Local energies for the Bose–Hubbard model on a star with three arms

The bonds ⟨ij⟩ are 1–2, 1–3, 1–4. N bosons have H = −Σ t(bᵢ†bⱼ + bⱼ†bᵢ) + Σ U nᵢ(nᵢ − 1)/2. Enclose the lowest eigenvalue E₀ for
  (a) N = 4; t = 3; U = 2
  (b) N = 4; t = 3; U = 20

Bounds are rounded outwards (lower ones down, upper ones up). Percentages come from the rounded numbers as printed.

(a) Use the symmetric wavefunction ψ of the N positions, labelled by the sites' occupations. A hop from a site with n bosons then carries a factor n. No off-diagonal element is positive, so by Perron–Frobenius some ground state is nonnegative and has every symmetry. Up to the site permutations (2 3 4) and (2 3), the amplitudes (with their weights) are ψ₁ on 4000 (1), ψ₂ on 3100 (12), ψ₃ on 2200 (18), ψ₄ on 2110 (36), ψ₅ on 1300 (12), ψ₆ on 1210 (72), ψ₇ on 1111 (24), ψ₈ on 0400 (3), ψ₉ on 0310 (24), ψ₁₀ on 0220 (18), ψ₁₁ on 0211 (36). The weight w counts the configurations that share an amplitude, times N!/Π nᵢ!. H is symmetric for the squared norm Σ wψ², and ⟨H⟩ = Σ wψ(Hψ)/Σ wψ². On the amplitudes, H acts as
  (Hψ)₁ = 12ψ₁ − 36ψ₂
  (Hψ)₂ = −3ψ₁ + 6ψ₂ − 9ψ₃ − 18ψ₄
  (Hψ)₃ = −6ψ₂ + 4ψ₃ − 6ψ₅ − 12ψ₆
  (Hψ)₄ = −6ψ₂ + 2ψ₄ − 12ψ₆ − 6ψ₇
  (Hψ)₅ = −9ψ₃ + 6ψ₅ − 3ψ₈ − 6ψ₉
  (Hψ)₆ = −3ψ₃ − 6ψ₄ + 2ψ₆ − 3ψ₉ − 3ψ₁₀ − 3ψ₁₁
  (Hψ)₇ = −9ψ₄ − 9ψ₁₁
  (Hψ)₈ = −12ψ₅ + 12ψ₈
  (Hψ)₉ = −3ψ₅ − 9ψ₆ + 6ψ₉
  (Hψ)₁₀ = −12ψ₆ + 4ψ₁₀
  (Hψ)₁₁ = −6ψ₆ − 6ψ₇ + 2ψ₁₁
The row sums are −24, −24, −20, −22, −12, −16, −18, 0, −6, −8, −10, so E₀ ≥ −24 (Gershgorin).

For any positive ψ, the lowest level is a weighted average of the entry-by-entry ratios Hψ/ψ, as the overlap of ψ with that nonnegative ground state shows. So the least ratio is a lower bound (Barta), while ⟨H⟩ is an upper bound. ψ = (6, 5, 4, 4, 3, 3, 3, 2, 2, 2, 2) gives Hψ = (−108, −96, −68, −76, −36, −48, −54, −12, −24, −28, −32), with ratios −18, −19.2, −17, −19, −12, −16, −18, −6, −12, −14, −16. The least gives E₀ ≥ −96/5 = −19.2, and ⟨H⟩ = (−648 − 5760 − 4896 − 10944 − 1296 − 10368 − 3888 − 72 − 1152 − 1008 − 2304)/(36 + 300 + 288 + 576 + 108 + 648 + 216 + 12 + 96 + 72 + 144) = −441/26 ≤ −16.9615.

ψ = (16, 13, 8, 10, 4, 6, 7, 2, 3, 4, 4) gives Hψ = (−276, −222, −142, −172, −72, −105, −126, −24, −48, −56, −70), with ratios of about −17.25, −17.08, −17.75, −17.2, −18, −17.5, −18, −12, −16, −14, −17.5. The least gives E₀ ≥ −18, and ⟨H⟩ = (−4416 − 34632 − 20448 − 61920 − 3456 − 45360 − 21168 − 144 − 3456 − 4032 − 10080)/(256 + 2028 + 1152 + 3600 + 192 + 2592 + 1176 + 12 + 216 + 288 + 576) ≤ −17.2991.

Hence −18 ≤ E₀ ≤ −17.2991, a gap of 4.1% of the trial energy's depth below the best unsymmetrized configuration (at 0). Numerically (uncertified) E₀ ≈ −17.3186, so the lower bound has 97% of the slack.

(b) Now
  (Hψ)₁ = 120ψ₁ − 36ψ₂
  (Hψ)₂ = −3ψ₁ + 60ψ₂ − 9ψ₃ − 18ψ₄
  (Hψ)₃ = −6ψ₂ + 40ψ₃ − 6ψ₅ − 12ψ₆
  (Hψ)₄ = −6ψ₂ + 20ψ₄ − 12ψ₆ − 6ψ₇
  (Hψ)₅ = −9ψ₃ + 60ψ₅ − 3ψ₈ − 6ψ₉
  (Hψ)₆ = −3ψ₃ − 6ψ₄ + 20ψ₆ − 3ψ₉ − 3ψ₁₀ − 3ψ₁₁
  (Hψ)₇ = −9ψ₄ − 9ψ₁₁
  (Hψ)₈ = −12ψ₅ + 120ψ₈
  (Hψ)₉ = −3ψ₅ − 9ψ₆ + 60ψ₉
  (Hψ)₁₀ = −12ψ₆ + 40ψ₁₀
  (Hψ)₁₁ = −6ψ₆ − 6ψ₇ + 20ψ₁₁
The row sums are 84, 30, 16, −4, 42, 2, −18, 108, 48, 28, 8, so E₀ ≥ −18.

ψ = (1, 1, 1, 2, 1, 1, 6, 1, 1, 1, 2) gives Hψ = (84, 12, 16, −14, 42, −7, −36, 108, 48, 28, −2), with ratios 84, 12, 16, −7, 42, −7, −6, 108, 48, 28, −1. The least gives E₀ ≥ −7, and ⟨H⟩ = (84 + 144 + 288 − 1008 + 504 − 504 − 5184 + 324 + 1152 + 504 − 144)/(1 + 12 + 18 + 144 + 12 + 72 + 864 + 3 + 24 + 18 + 144) = −120/41 ≤ −2.9268.

ψ = (1, 2, 1, 5, 1, 2, 15, 1, 1, 1, 4) gives Hψ = (48, 18, −2, −26, 42, −11, −81, 108, 39, 16, −22), with ratios 48, 9, −2, −5.2, 42, −5.5, −5.4, 108, 39, 16, −5.5. The least gives E₀ ≥ −11/2 = −5.5, and ⟨H⟩ = (48 + 432 − 36 − 4680 + 504 − 1584 − 29160 + 324 + 936 + 288 − 3168)/(1 + 48 + 18 + 900 + 12 + 288 + 5400 + 3 + 24 + 18 + 576) = −4512/911 ≤ −4.9527.

Hence −5.5 ≤ E₀ ≤ −4.9527, a gap of 11% of the trial energy's depth below the best unsymmetrized configuration (at 0). Numerically E₀ ≈ −5.2380, so the upper bound has 52% of the slack.